Density-matrix bounds for HON⁺ as N–O–H bends, (7e, 7o)

The model geometry is Cs, with these bond lengths in Å: N–O 1.17; O–H 1.03. Angle: H–O–N 119°. From there the angle N–O–H is set to θ = 90°, 105°, 120°, 135° and 150°. At each point H is the Coulomb Hamiltonian of 7 electrons in the 7 natural orbitals of a ²A′ CASSCF/cc-pVDZ solution, with 4 inner orbitals (3 a′, 1 a″) kept full. This finite model is defined by its integrals in double precision, and its lower bounds say nothing about the continuum.

Orbitals at 120° (Cs labels; main atomic weights):
1 (a′): σ(N–O); O 2p 53%, N 2s 31%
2 (a′): σ(O–H); O 2p 66%, H 1s 20%
3 (a′): on N; N 2s 50%, N 2p 42%
4 (a′): in-plane π*(N–O); N 2p 86%, O 2p 8%
5 (a″): π*(N–O); N 2p 71%, O 2p 21%
6 (a′): σ*(O–H); H 1s 50%, O 2s 14%, non-valence 15%
7 (a′): σ*(N–O); N 2p 33%, O 2p 32%, N 2s 13%

E(θ) is H's lowest doublet eigenvalue, in millihartree (mEh) from −129.447 hartree. The correlation energy will mean its depth below Φ, the high-spin determinant of these orbitals with most weight in that state. How do the lower bounds hold up along this path, and what do they prove about its shape?

Energy bounds are rounded outwards (lower ones down, upper ones up). The gaps and percentages that follow come from the printed numbers.

⟨H⟩ is linear in the one- and two-electron density matrices (the moments), so its minimum under conditions that every state obeys is a lower bound, here certified in interval arithmetic. The minimizing moments are called the optimum. With annihilators a, occupations n = a†a and their total N, ⟨B†B⟩ ≥ 0 for any linear combination B of monomials aa (D), a†a† (Q) or a†a (G). For aaa (T1) or a†aa (T2), the three-electron terms cancel in ⟨B†B + BB†⟩ ≥ 0. With S_z = S = 1/2, the sum rules are ⟨X(N↑ − 4)⟩ = ⟨X(N↓ − 3)⟩ = ⟨XS₊⟩ = 0 for X = 1 or a†a.

Full CI gives the trial state Ψ (²A′), which is numerically exact, so the gaps below are the lower bounds' own slack.
θ | natural occupations | weight of Φ | correlation energy | E ≤
90° | 1.99 1.98 1.97 1.00 0.03 0.02 0.02 | 0.96 | 72.3 | −50.446
105° | 1.99 1.98 1.97 1.00 0.03 0.02 0.02 | 0.96 | 70.6 | −68.167
120° | 1.99 1.98 1.97 1.00 0.03 0.02 0.02 | 0.97 | 69.6 | −69.967
135° | 1.99 1.98 1.97 1.00 0.03 0.02 0.02 | 0.97 | 68.5 | −60.511
150° | 1.99 1.98 1.97 1.00 0.03 0.02 0.01 | 0.97 | 66.8 | −45.058

Lower bounds, with each gap as a share of the correlation energy:
θ | DQ | DQG | DQG+T1 | DQG+T1+T2
90° | −269 (302%) | −57.21 (9.4%) | −51.946 (2.1%) | −50.556 (0.15%)
105° | −284 (306%) | −74.97 (9.6%) | −69.671 (2.1%) | −68.264 (0.14%)
120° | −292 (319%) | −77.02 (10%) | −71.528 (2.2%) | −70.059 (0.13%)
135° | −285 (328%) | −67.60 (10%) | −62.065 (2.3%) | −60.599 (0.13%)
150° | −258 (319%) | −51.85 (10%) | −46.534 (2.2%) | −45.140 (0.12%)
mean seconds | 0.4 | 0.7 | 1.3 | 9.4

Next is the DQG optimum, uncertified. An eigenvalue is the least value of a condition's mean square over B with coefficients of norm 1 (– if above −10⁻⁵).
θ | DQG gap | largest difference from Ψ's occupations | T1 eigenvalue | T2 eigenvalue | gap closed by T1
90° | 6.764 | 0.0066 | −0.0049 | −0.0072 | 78%
105° | 6.803 | 0.0070 | −0.0047 | −0.0071 | 78%
120° | 7.053 | 0.0071 | −0.0046 | −0.0073 | 78%
135° | 7.089 | 0.0070 | −0.0048 | −0.0074 | 78%
150° | 6.792 | 0.0068 | −0.0047 | −0.0070 | 78%

At 120°, Ψ has the leading weights |2221000⟩ 0.965, |2201200⟩ 0.011, |2021020⟩ 0.0053 (digits are occupations of that point's natural orbitals, in order). The DQG optimum violates T1, for example on orbitals 1 [σ(N–O)], 2 [σ(O–H)], 5 [π*(N–O)] and 7 [σ*(N–O)]. Take B₁ = a₇↓a₅↑a₂↓ and B₂ = a₇↓a₅↑a₁↓ (braces are anticommutators).
rounded mean of | Ψ | DQG
{B₁†, B₁} = n₂↓n₅↑n₇↓ + (1−n₂↓)(1−n₅↑)(1−n₇↓) = 1 − n₂↓ − n₅↑ − n₇↓ + n₂↓n₅↑ + n₂↓n₇↓ + n₅↑n₇↓ | 0.0094 | 0.0039
{B₂†, B₂} = n₁↓n₅↑n₇↓ + (1−n₁↓)(1−n₅↑)(1−n₇↓) | 0.0020 | 0.0004
{B₁†, B₂} = [n₅↑n₇↓ − (1−n₅↑)(1−n₇↓)]a†₂↓a₁↓ = −(1 − n₅↑ − n₇↓)a†₂↓a₁↓ | 0.0019 | 0.0030
In the last column the cross term's size exceeds the Cauchy–Schwarz limit √(0.0039×0.0004) = 0.0012. For B = B₁ − B₂, ⟨B†B + BB†⟩ = 0.0039 + 0.0004 − 2×0.0030 = −0.0017, against 0.0076 in Ψ. Alone, this 2×2 block gives E ≥ −77.00, closing 0.3% of the gap.

That optimum also violates T2, for example on orbitals 1 [σ(N–O)] and 3 [on N]. Take B₁ = a†₃↓a₃↑a₁↑ and B₂ = a†₁↓a₃↑a₁↑.
rounded mean of | Ψ | DQG
{B₁†, B₁} = n₁↑n₃↑(1−n₃↓) + (1−n₁↑)(1−n₃↑)n₃↓ = n₃↓ + n₁↑n₃↑ − n₁↑n₃↓ − n₃↑n₃↓ | 0.0013 | 0.0045
{B₂†, B₂} = n₁↑(1−n₁↓)n₃↑ + (1−n₁↑)n₁↓(1−n₃↑) | 0.0023 | 0.0006
{B₁†, B₂} = −[n₁↑n₃↑ − (1−n₁↑)(1−n₃↑)]a†₁↓a₃↓ = (1 − n₁↑ − n₃↑)a†₁↓a₃↓ | −0.0007 | −0.0029
In the last column the cross term's size exceeds the Cauchy–Schwarz limit √(0.0045×0.0006) = 0.0016. For B = B₁ + 2B₂, ⟨B†B + BB†⟩ = 0.0045 + 4×0.0006 − 4×0.0029 = −0.0047, against 0.0077 in Ψ. Alone, this 2×2 block gives E ≥ −77.00, closing 0.3% of the gap.

At 135°, where the DQG gap is largest in mEh, Ψ has the leading weights |2221000⟩ 0.966, |2201200⟩ 0.012, |2021020⟩ 0.0036. The DQG optimum violates T1, for example on orbitals 1 [σ(N–O)], 3 [on N], 4 [in-plane π*(N–O)] and 5 [π*(N–O)]. Take B₁ = a₅↓a₅↑a₄↓, B₂ = a₄↓a₃↓a₃↑ and B₃ = a₄↓a₃↓a₁↑.
rounded mean of | Ψ | DQG
{B₁†, B₁} = n₄↓n₅↑n₅↓ + (1−n₄↓)(1−n₅↑)(1−n₅↓) = 1 − n₄↓ − n₅↑ − n₅↓ + n₄↓n₅↑ + n₄↓n₅↓ + n₅↑n₅↓ | 0.9826 | 0.9812
{B₂†, B₂} = n₃↑n₃↓n₄↓ + (1−n₃↑)(1−n₃↓)(1−n₄↓) | 0.0155 | 0.0121
{B₃†, B₃} = n₁↑n₃↓n₄↓ + (1−n₁↑)(1−n₃↓)(1−n₄↓) | 0.0036 | 0.0007
{B₁†, B₂} = [n₄↓ + (1−n₄↓)]a†₅↑a†₅↓a₃↓a₃↑ = a†₅↑a†₅↓a₃↓a₃↑ | −0.1082 | −0.1092
{B₁†, B₃} = [n₄↓ + (1−n₄↓)]a†₅↑a†₅↓a₃↓a₁↑ = a†₅↑a†₅↓a₃↓a₁↑ | 0.0277 | 0.0266
{B₂†, B₃} = [n₃↓n₄↓ − (1−n₃↓)(1−n₄↓)]a†₃↑a₁↑ = −(1 − n₃↓ − n₄↓)a†₃↑a₁↑ | −0.0027 | −0.0010
For B = B₁ + 6B₂ − 6B₃, the last column gives ⟨B†B + BB†⟩ = 0.9812 + 36×0.0121 + 36×0.0007 − 12×0.1092 − 12×0.0266 + 72×0.0010 = −0.1156, against 0.2338 in Ψ. Alone, this 3×3 block gives E ≥ −67.57, closing 0.4% of the gap.

That optimum also violates T2, for example on orbitals 1 [σ(N–O)] and 3 [on N]. Take B₁ = a†₃↓a₃↑a₁↑ and B₂ = a†₁↓a₃↑a₁↑.
rounded mean of | Ψ | DQG
{B₁†, B₁} = n₁↑n₃↑(1−n₃↓) + (1−n₁↑)(1−n₃↑)n₃↓ = n₃↓ + n₁↑n₃↑ − n₁↑n₃↓ − n₃↑n₃↓ | 0.0014 | 0.0044
{B₂†, B₂} = n₁↑(1−n₁↓)n₃↑ + (1−n₁↑)n₁↓(1−n₃↑) | 0.0022 | 0.0006
{B₁†, B₂} = −[n₁↑n₃↑ − (1−n₁↑)(1−n₃↑)]a†₁↓a₃↓ = (1 − n₁↑ − n₃↑)a†₁↓a₃↓ | 0.0008 | 0.0029
In the last column the cross term's size exceeds the Cauchy–Schwarz limit √(0.0044×0.0006) = 0.0016. For B = B₁ − 2B₂, ⟨B†B + BB†⟩ = 0.0044 + 4×0.0006 − 4×0.0029 = −0.0048, against 0.0070 in Ψ. Alone, this 2×2 block gives E ≥ −67.57, closing 0.4% of the gap.

At 150°, Ψ has the leading weights |2221000⟩ 0.966, |2201200⟩ 0.012, |2021020⟩ 0.0023. The DQG optimum violates T1, for example on orbitals 2 [σ(O–H)], 3 [on N], 5 [π*(N–O)] and 6 [σ*(N–O, O–H)]. Take B₁ = a₆↑a₅↓a₂↑ and B₂ = a₆↑a₅↓a₃↑.
rounded mean of | Ψ | DQG
{B₁†, B₁} = n₂↑n₅↓n₆↑ + (1−n₂↑)(1−n₅↓)(1−n₆↑) = 1 − n₂↑ − n₅↓ − n₆↑ + n₂↑n₅↓ + n₂↑n₆↑ + n₅↓n₆↑ | 0.0030 | 0.0020
{B₂†, B₂} = n₃↑n₅↓n₆↑ + (1−n₃↑)(1−n₅↓)(1−n₆↑) | 0.0009 | 0.0000
{B₁†, B₂} = [n₅↓n₆↑ − (1−n₅↓)(1−n₆↑)]a†₂↑a₃↑ = −(1 − n₅↓ − n₆↑)a†₂↑a₃↑ | 0.0011 | 0.0018
In the last column B₂ has a mean square of about zero, which by Cauchy–Schwarz leaves no room for such a cross term. For B = B₁ − B₂, ⟨B†B + BB†⟩ = 0.0020 + 0.0000 − 2×0.0018 = −0.0016, against 0.0017 in Ψ. Alone, this 2×2 block gains next to nothing.

One point's lower bound and another's upper bound enclose E(150°) − E(120°), which the trial energies put at 24.909.
conditions | at least | at most | width over that
DQG | −51.85 − (−69.967) = 18.117 | −45.058 − (−77.02) = 31.962 | 56%
DQG+T1 | −46.534 − (−69.967) = 23.433 | −45.058 − (−71.528) = 26.47 | 12%
DQG+T1+T2 | −45.140 − (−69.967) = 24.827 | −45.058 − (−70.059) = 25.001 | 0.70%
DQG+T1 proves that 120° is the lowest of these points in this orbital space, whereas DQG cannot rule out 105°.